Where Temple's bound loses for ¹Σ⁺, ³Σ⁺ and ³Π in BeHeH⁵⁺ (line with spacings R and 3R/2, R = 1 bohr)

Two electrons move in the continuum around fixed nuclei: Be, He and H lie on a line in that order, with spacings R and 3R/2, where R = 1. In atomic units Ĥ = h₁ + h₂ + 1/r₁₂, with h = −∇²/2 − 4/r_Be − 2/r_He − 1/r_H. Energies omit the nuclear repulsion, 8/1 + 2/1.5 + 4/2.5 ≈ 10.933. The point group is C∞v, of whose rotations about the z axis only multiples of 45° are used to sort the states. In each of the sectors ¹Σ⁺ (totally symmetric), ³Σ⁺ and ³Π (transforming like x), the levels are E₀ ≤ E₁ ≤ …, with each multiplet counted once. How is a trial function's residual spread over kinetic energy, and what does weighting it gain?

Bounds are rounded outwards (lower ones and ρ down, upper ones up), and gaps and percentages come from the printed numbers. Gaps, w and w·m are rounded up, and shares of ‖r‖² down.

Certified lower bounds on the levels of h include −10.465 (1σ), −6.012 (2σ), −4.030 (1π), −3.518 (3σ), −3.222 (4σ), −2.570 (2π) and −2.051 (3π). Their sums bound the levels of Ĥ, as the repulsion is positive. Bazley's projection, 1/r₁₂ ≥ (Q r₁₂ Q)⁻¹ with Q spanned by the pairs of 38 orbitals, restores part of it:

sector | some low configurations without repulsion | Bazley's E₀ ≥ | Bazley's E₁ ≥
¹Σ⁺ | (1σ)² −20.930, 1σ 2σ −16.477, 1σ 3σ −13.983 | −18.838 | −15.336
³Σ⁺ | 1σ 2σ −16.477, 1σ 3σ −13.983, 1σ 4σ −13.687 | −15.534 | −13.253
³Π | 1σ 1π −14.495, 1σ 2π −13.035, 1σ 3π −12.516 | −13.574 | −12.429

For a normalized ψ of K symmetrized correlated Gaussians, λ = ⟨Ĥ⟩ is an upper bound and r = (Ĥ − λ)ψ is the residual. If λ < ρ ≤ E₁, then (Ĥ − E₀)(Ĥ − ρ) ≥ 0, which gives Temple's E₀ ≥ λ − ‖r‖²/(ρ − λ). Even with half its kinetic energy, h is certified to stay above −20. So with T the electrons' kinetic energy and any s > 0, Ĥ + c ≥ (T + s)/2 for c = 40 + s/2. Dividing the product by Ĥ + c discounts the residual's short wavelengths, and gives the weighted bound E₀ ≥ λ − μ(ρ + c)/(ρ − λ) for a certified μ ≥ 2⟨r|(T + s)⁻¹|r⟩. Both norms are rounded up far enough to cover the rounding of λ.

Both norms come from m(t) = ⟨r|exp(−tT)|r⟩, in which kinetic energies above about 1/t are damped: ‖r‖² = m(0), and μ must be at least 2∫exp(−st)m(t)dt over t > 0. That integrand is convex, so trapezoids overestimate it, and any μ ≥ Σ w·m will do. The weight w is exp(−st) times the lengths of the intervals beside t, with 2/s for the unbounded one. Each sector's first table has m for several bases, and that sum for the largest, all rounded up. Its second compares some smaller bases' gaps with their error, estimated by the height δ of their λ above the best one.

¹Σ⁺ has ρ = −15.336, s = 10 and c = 45:

t | m, K = 16 | m, K = 64 | m, K = 256 | w | w·m
0 | 24.7 | 3.77 | 0.929 | 2.00×10⁻⁷ | 1.86×10⁻⁷
2×10⁻⁷ | not computed | not computed | 0.0520 | 1.00×10⁻⁶ | 5.20×10⁻⁸
1×10⁻⁶ | not computed | not computed | 0.00651 | 4.80×10⁻⁶ | 3.13×10⁻⁸
5×10⁻⁶ | not computed | 0.287 | 0.00176 | 1.90×10⁻⁵ | 3.35×10⁻⁸
2×10⁻⁵ | 9.24 | 0.128 | 0.000738 | 9.50×10⁻⁵ | 7.02×10⁻⁸
0.0001 | 3.19 | 0.0379 | 0.000296 | 0.000480 | 1.43×10⁻⁷
0.0005 | 1.10 | 0.00981 | 0.000115 | 0.00190 | 2.19×10⁻⁷
0.002 | 0.371 | 0.00298 | 4.16×10⁻⁵ | 0.00932 | 3.88×10⁻⁷
0.01 | 0.0744 | 0.000658 | 7.90×10⁻⁶ | 0.0435 | 3.44×10⁻⁷
0.05 | 0.0120 | 9.84×10⁻⁵ | 6.89×10⁻⁷ | 0.116 | 8.00×10⁻⁸
0.2 | 0.00170 | 1.29×10⁻⁵ | 5.24×10⁻⁸ | 0.0474 | 2.49×10⁻⁹

The sum is at most 1.55×10⁻⁶. With μ = 1.55×10⁻⁶ and λ = −18.6282644 the gap is 1.55×10⁻⁶·29.664/3.2922644 ≤ 0.0000140, against Temple's 0.929/3.2922644 ≤ 0.283. So E₀ ∈ [−18.6282784, −18.6282644].

K | λ | δ | ‖r‖² | μ | Temple gap/δ | weighted gap/δ
1 | −17.153 | 1.48 | 132 | 2.52 | 49 | 28
2 | −18.217 | 0.411 | 118 | 0.758 | 100 | 19
4 | −18.465 | 0.163 | 79.8 | 0.300 | 156 | 17
8 | −18.594 | 0.0343 | 41.4 | 0.0717 | 370 | 19

³Σ⁺ has ρ = −13.253, s = 10 and c = 45:

t | m, K = 16 | m, K = 64 | m, K = 256 | w | w·m
0 | 25.7 | 5.24 | 0.886 | 1.00×10⁻⁶ | 8.86×10⁻⁷
1×10⁻⁶ | not computed | not computed | 0.0230 | 5.00×10⁻⁶ | 1.15×10⁻⁷
5×10⁻⁶ | not computed | 1.06 | 0.00695 | 1.90×10⁻⁵ | 1.33×10⁻⁷
2×10⁻⁵ | not computed | 0.384 | 0.00279 | 9.50×10⁻⁵ | 2.66×10⁻⁷
0.0001 | 6.67 | 0.124 | 0.000999 | 0.000480 | 4.80×10⁻⁷
0.0005 | 2.14 | 0.0402 | 0.000357 | 0.00190 | 6.79×10⁻⁷
0.002 | 0.696 | 0.0120 | 0.000148 | 0.00932 | 1.38×10⁻⁶
0.01 | 0.162 | 0.00271 | 3.92×10⁻⁵ | 0.0435 | 1.71×10⁻⁶
0.05 | 0.0305 | 0.000434 | 4.70×10⁻⁶ | 0.116 | 5.46×10⁻⁷
0.2 | 0.00542 | 5.04×10⁻⁵ | 3.80×10⁻⁷ | 0.0474 | 1.81×10⁻⁸

The sum is at most 6.22×10⁻⁶. With μ = 6.22×10⁻⁶ and λ = −15.5039893 the gap is 6.22×10⁻⁶·31.747/2.2509893 ≤ 0.0000878, against Temple's 0.886/2.2509893 ≤ 0.394. So E₀ ∈ [−15.5040771, −15.5039893].

K | λ | δ | ‖r‖² | μ | Temple gap/δ | weighted gap/δ
4 | −15.311 | 0.193 | 60.6 | 0.274 | 153 | 22
8 | −15.441 | 0.0630 | 40.6 | 0.102 | 295 | 23
16 | −15.490 | 0.0140 | 25.7 | 0.0273 | 821 | 28
32 | −15.5020 | 0.00199 | 11.7 | 0.00439 | 2614 | 31
64 | −15.50378 | 0.000209 | 5.24 | 0.000501 | 11139 | 34

³Π has ρ = −12.429, s = 10 and c = 45 (its Gaussians also reach ³Φ, which Bazley's bound puts above −11.555):

t | m, K = 16 | m, K = 64 | m, K = 256 | w | w·m
0 | 17.2 | 3.91 | 1.26 | 1.00×10⁻⁶ | 1.26×10⁻⁶
1×10⁻⁶ | not computed | not computed | 0.0735 | 5.00×10⁻⁶ | 3.68×10⁻⁷
5×10⁻⁶ | not computed | 0.576 | 0.0174 | 1.90×10⁻⁵ | 3.31×10⁻⁷
2×10⁻⁵ | not computed | 0.207 | 0.00672 | 9.50×10⁻⁵ | 6.39×10⁻⁷
0.0001 | 2.62 | 0.0765 | 0.00261 | 0.000480 | 1.26×10⁻⁶
0.0005 | 0.739 | 0.0224 | 0.000961 | 0.00190 | 1.83×10⁻⁶
0.002 | 0.307 | 0.00844 | 0.000394 | 0.00932 | 3.68×10⁻⁶
0.01 | 0.0910 | 0.00256 | 0.000128 | 0.0435 | 5.57×10⁻⁶
0.05 | 0.0185 | 0.000386 | 2.73×10⁻⁵ | 0.116 | 3.17×10⁻⁶
0.2 | 0.00298 | 4.99×10⁻⁵ | 4.06×10⁻⁶ | 0.0474 | 1.93×10⁻⁷

The sum is at most 1.84×10⁻⁵. With μ = 1.84×10⁻⁵ and λ = −13.546683 the gap is 1.84×10⁻⁵·32.571/1.117683 ≤ 0.000537, against Temple's 1.26/1.117683 ≤ 1.13. So E₀ ∈ [−13.547220, −13.546683].

K | λ | δ | ‖r‖² | μ | Temple gap/δ | weighted gap/δ
2 | −13.179 | 0.368 | 70.8 | 0.559 | 257 | 66
4 | −13.424 | 0.123 | 51.0 | 0.186 | 417 | 50
8 | −13.512 | 0.0347 | 31.8 | 0.0575 | 846 | 50
32 | −13.5456 | 0.00108 | 7.70 | 0.00199 | 6385 | 54

At most 2.72 m(t) of ‖r‖² can lie at kinetic energies T < 1/t, so the rest lies higher. That share is shown for the largest basis, using a lower bound on its ‖r‖². The table also gives the factors by which the error and the two norms fall as K grows, and the enclosure's width relative to the ionization energy (the ion's ground energy, from a separate trial function, less this level's upper bound: −10.457 + 18.628 = 8.171 for ¹Σ⁺, −10.457 + 15.503 = 5.046 for ³Σ⁺, −10.457 + 13.546 = 3.089 for ³Π).

sector | share of ‖r‖² | K | δ falls by | μ by | ‖r‖² by | width | seconds for the largest basis
¹Σ⁺ | 1 − 2.72·0.0520/0.926 ≥ 84% at T > 5000000 | 2 → 8 | 12 | 11 | 2.9 | 0.00017% | 42
³Σ⁺ | 1 − 2.72·0.0230/0.884 ≥ 92% at T > 1000000 | 16 → 64 | 67 | 54 | 4.9 | 0.0017% | 40
³Π | 1 − 2.72·0.0735/1.25 ≥ 84% at T > 1000000 | 4 → 32 | 114 | 93 | 6.6 | 0.017% | 63